Anticommutation bounds for the Kitaev model in a field on an 11-site fragment of the face-centred cubic lattice

With Pauli matrices X, Y, Z on 11 sites, H is the sum of
−2XᵢXⱼ on i–j = 1–2, 3–5, 4–6, 7–9, 8–10
−2YᵢYⱼ on i–j = 1–3, 5–8, 6–7, 10–11
−3ZᵢZⱼ on i–j = 2–3, 4–7, 8–11, 9–10
−Zᵢ on every site
Bound its lowest eigenvalue E₀.

Bounds, including those on the stars' eigenvalues, are rounded outwards (lower ones down, upper ones up). Percentages come from the printed bounds.

The 24 terms alone give E₀ ≥ −9×2 − 4×3 − 11×1 = −41. If strings P anticommute in pairs, (Σ cP)² = Σ c². Split H into such groups, and add up their minima:
  −2X₁X₂ − 2Y₁Y₃ − 3Z₂Z₃ ≥ −√17
  −2X₃X₅ − 2Y₅Y₈ − Z₅ ≥ −3
  −2X₄X₆ − 2Y₆Y₇ − 3Z₄Z₇ ≥ −√17
  −2X₇X₉ − 3Z₉Z₁₀ ≥ −√13
  −2X₈X₁₀ − 2Y₁₀Y₁₁ − 3Z₈Z₁₁ ≥ −√17
  the 10 terms left, one by one, ≥ −10
So E₀ ≥ −3×√17 − 3 − √13 − 10×1 ≥ −28.975.

Halving some terms between two groups does better:
  −X₁X₂ − Y₁Y₃ − Z₁ ≥ −√3
  −X₁X₂ − Z₂ ≥ −√2
  −X₃X₅ − Y₁Y₃ − 3Z₂Z₃ ≥ −√11
  −X₃X₅ − Y₅Y₈ − Z₅ ≥ −√3
  −X₄X₆ − Y₆Y₇ − Z₆ ≥ −√3
  −X₄X₆ − Z₄ ≥ −√2
  −X₇X₉ − Y₆Y₇ − 3Z₄Z₇ ≥ −√11
  −X₇X₉ − Z₇ ≥ −√2
  −X₈X₁₀ − Y₁₀Y₁₁ − 3Z₈Z₁₁ ≥ −√11
  −X₈X₁₀ − Y₁₀Y₁₁ − 3Z₉Z₁₀ ≥ −√11
  −Y₅Y₈ − Z₈ ≥ −√2
  the 4 terms left, one by one, ≥ −4
So E₀ ≥ −3×√3 − 4×√2 − 4×√11 − 4×1 ≥ −28.120.

Or split H into stars, each with the field on a site and half of each of its bonds. Their lowest eigenvalues are at least −1.733 for {1,5,6}, −2.693 for {2,4,9,11} and −2.873 for {3,7,8,10}, so E₀ ≥ −27.463.

From above, take a stabilizer state with Z₁ = Z₂ = Z₃ = Z₄ = Z₅ = Z₆ = Z₇ = Z₈ = Z₉ = Z₁₀ = Z₁₁ = +1. Then Z₂Z₃ = Z₂·Z₃ = +1, Z₄Z₇ = Z₄·Z₇ = +1, Z₈Z₁₁ = Z₈·Z₁₁ = +1 and Z₉Z₁₀ = Z₉·Z₁₀ = +1. The other 9 terms average 0, as each anticommutes with one of these (X₁X₂ with Z₁, X₃X₅ with Z₃, X₄X₆ with Z₄, X₇X₉ with Z₇, X₈X₁₀ with Z₈, Y₁Y₃ with Z₁, Y₅Y₈ with Z₅, Y₆Y₇ with Z₆, …). So E₀ ≤ −4×3 − 11×1 = −23.

A Lanczos vector on 2048 states certifies E₀ ≤ −25.98308. Relative to that upper bound, the groups are 8.2% off, the stars 5.7% and the stabilizer state 11%. A moment bound minimizes ⟨H⟩ requiring only ⟨O†O⟩ ≥ 0, for O in the span of 1 and:
  the 33 single Paulis (120 moments after symmetry): E₀ ≥ −30.668, 18% off
  the 24 terms, knowing only which anticommute (Lovász): E₀ ≥ −26.780, 3.1% off
  the terms, with their true products (251 moments): E₀ ≥ −26.407, 1.6% off
  + all strings on a site or bond (1420 moments, 1 s): E₀ ≥ −25.9881, 0.019% off
  + products of touching terms (1809 moments, 3 s): E₀ ≥ −25.9836, 0.0020% off

Uncertified means of each type of term:
term | Lovász | last relaxation | a ground state
XX | 0.416 | 0.315 | 0.315
YY | 0.354 | 0.315 | 0.315
ZZ | 0.859 | 0.861 | 0.861
Z | 0.862 | 0.908 | 0.908